Electron capture from Li²⁺ (n = 2) into Si¹³⁺ (n = 7)

An electron in ℝ³ has H = −½Δ − 14/r_A − 3/r_B in atomic units, with A and B fixed R apart. In ξ = (r_A+r_B)/R and η = (r_B−r_A)/R, the level 8kσ of SiLi¹⁶⁺ has axial angular momentum m = 0, no node in ξ and 7 nodes in η, and 9lσ has one more in η (the names are those of the united atom). How close do their energies E come for 10 ≤ R ≤ 15?

Bounds are rounded outwards (lower ones down, upper ones up). Percentages and the tables' bounds on the gap come from the printed numbers.

A's n = 7 parabolic state with n₁ = 0, n₂ = 6 has E ≈ −2 − 3/R − 27/(2R²) − 63/R³, and B's n = 2 state with n₂ = 1 has E ≈ −9/8 − 14/R − 14/R² − 28/(3R³). To order 1/R these uncertified curves meet at 11/(7/8) = 12.6, and with all their terms at 12.2. Their combinations have 6 + 1 = 7 or 8 nodes in η.

With E = −2p²/R², 2r_Ar_B(H−E) is the sum of X = −∂(ξ²−1)∂ + p²(ξ²−1) − 17Rξ on ξ > 1 and Y = −∂(1−η²)∂ + p²(1−η²) − 11Rη on |η| < 1. Both levels use X's lowest eigenvalue α, with Y's eighth or ninth β. Those never coincide, so 8kσ and 9lσ can't cross. As α + β grows with p and vanishes at a level, the level is above a trial energy exactly when α + β > 0 there. On Laguerre and Legendre series, X and Y are diagonal plus a sum of squares. Dropping the squares beyond a cut gives exact floors under α and β, and zeroing the coefficients beyond it gives ceilings.
At R = 12.2 and p = 13.35, 8kσ has α ≤ −188.5 and β ≤ 187.6, so α + β ≤ −0.9, and 9lσ has α ≥ −188.6 and β ≥ 189.2, so α + β ≥ 0.6. In Y, 178.2(1−η²) − 134.2η crests at η = −0.38 with the value 203.5, 15.9 above 8kσ's β ≈ 187.6, so the electron has to tunnel from B to A.

At 12.2, cuts at N Laguerre and L Legendre terms give:
N | L | 8kσ | 9lσ | apart by at least | time
2 | 14 | [−5.67, −2.38] | [−5.39, −2.11] | overlap | 20 ms
2 | 16 | [−4.40, −2.39] | [−3.13, −2.25] | overlap | 20 ms
2 | 18 | [−2.53, −2.39] | [−2.46, −2.34] | overlap | 20 ms
3 | 20 | [−2.436, −2.409] | [−2.385, −2.374] | 0.024 | 20 ms
3 | 23 | [−2.4139, −2.4132] | [−2.3782, −2.3776] | 0.035 | 20 ms
4 | 26 | [−2.4134, −2.4133] | [−2.3777, −2.3776] | 0.0356 | 20 ms

From 10 to 15 the two trade places. The last column has each one's probability (uncertified) of being on B's side of the crest in Y's potential.
R | 8kσ | 9lσ | gap ≤ | on B
10 | [−2.73, −2.72] | [−2.53, −2.52] | 0.21 | 0.77, 0.23
11 | [−2.57, −2.56] | [−2.46, −2.45] | 0.12 | 0.76, 0.23
11.7 | [−2.467, −2.466] | [−2.415, −2.414] | 0.053 | 0.63, 0.36
12.2 | [−2.41336, −2.41335] | [−2.37768, −2.37767] | 0.0357 | 0.29, 0.69
12.7 | [−2.379, −2.378] | [−2.331, −2.330] | 0.049 | 0.05, 0.94
14 | [−2.33, −2.32] | [−2.21, −2.20] | 0.13 | <0.01, 0.99
15 | [−2.29, −2.28] | [−2.13, −2.12] | 0.17 | <0.01, >0.99

A table says nothing between its rows, but the product RE falls as R grows, by the virial theorem. So on a stretch [x, y] the gap is at least (y × 9lσ's floor at y − x × 8kσ's ceiling at x)/y. For instance,
on [14.1, 15], (14.1×2.31 − 15×2.13)/15 ≥ 0.0414;
on [13.5, 14.1], (13.5×2.34 − 14.1×2.201)/14.1 ≥ 0.0394;
on [13.1, 13.5], (13.1×2.358 − 13.5×2.254)/13.5 ≥ 0.0341;
on [12.24, 12.35], (12.24×2.409 − 12.35×2.365)/12.35 ≥ 0.0225;
on [12.13, 12.24], (12.13×2.419 − 12.24×2.375)/12.24 ≥ 0.0222;
on [12.01, 12.13], (12.01×2.431 − 12.13×2.384)/12.13 ≥ 0.0229;
on [10.86, 11.37], (10.86×2.584 − 11.37×2.436)/11.37 ≥ 0.0320;
on [10, 10.86], (10×2.728 − 10.86×2.469)/10.86 ≥ 0.0429.
15 stretches prove a gap of at least 0.0200, 37 stretches (1.3 s) prove 0.0330, and 70 stretches (3.0 s) prove 0.0350. So the least gap is in [0.0350, 0.0357], which fixes it to 2.0%; its top end is 3.2% of Li²⁺'s n = 2 binding energy.

The slopes of the two series differ by 11/R² + 1/R³ − 161/R⁴ = 0.0672 at R = 12.2. With that, Landau–Zener theory (no bound) gives even odds of capture in one passage at the radial speed π(0.0357)²/(2 ln 2 × 0.0672) = 0.043.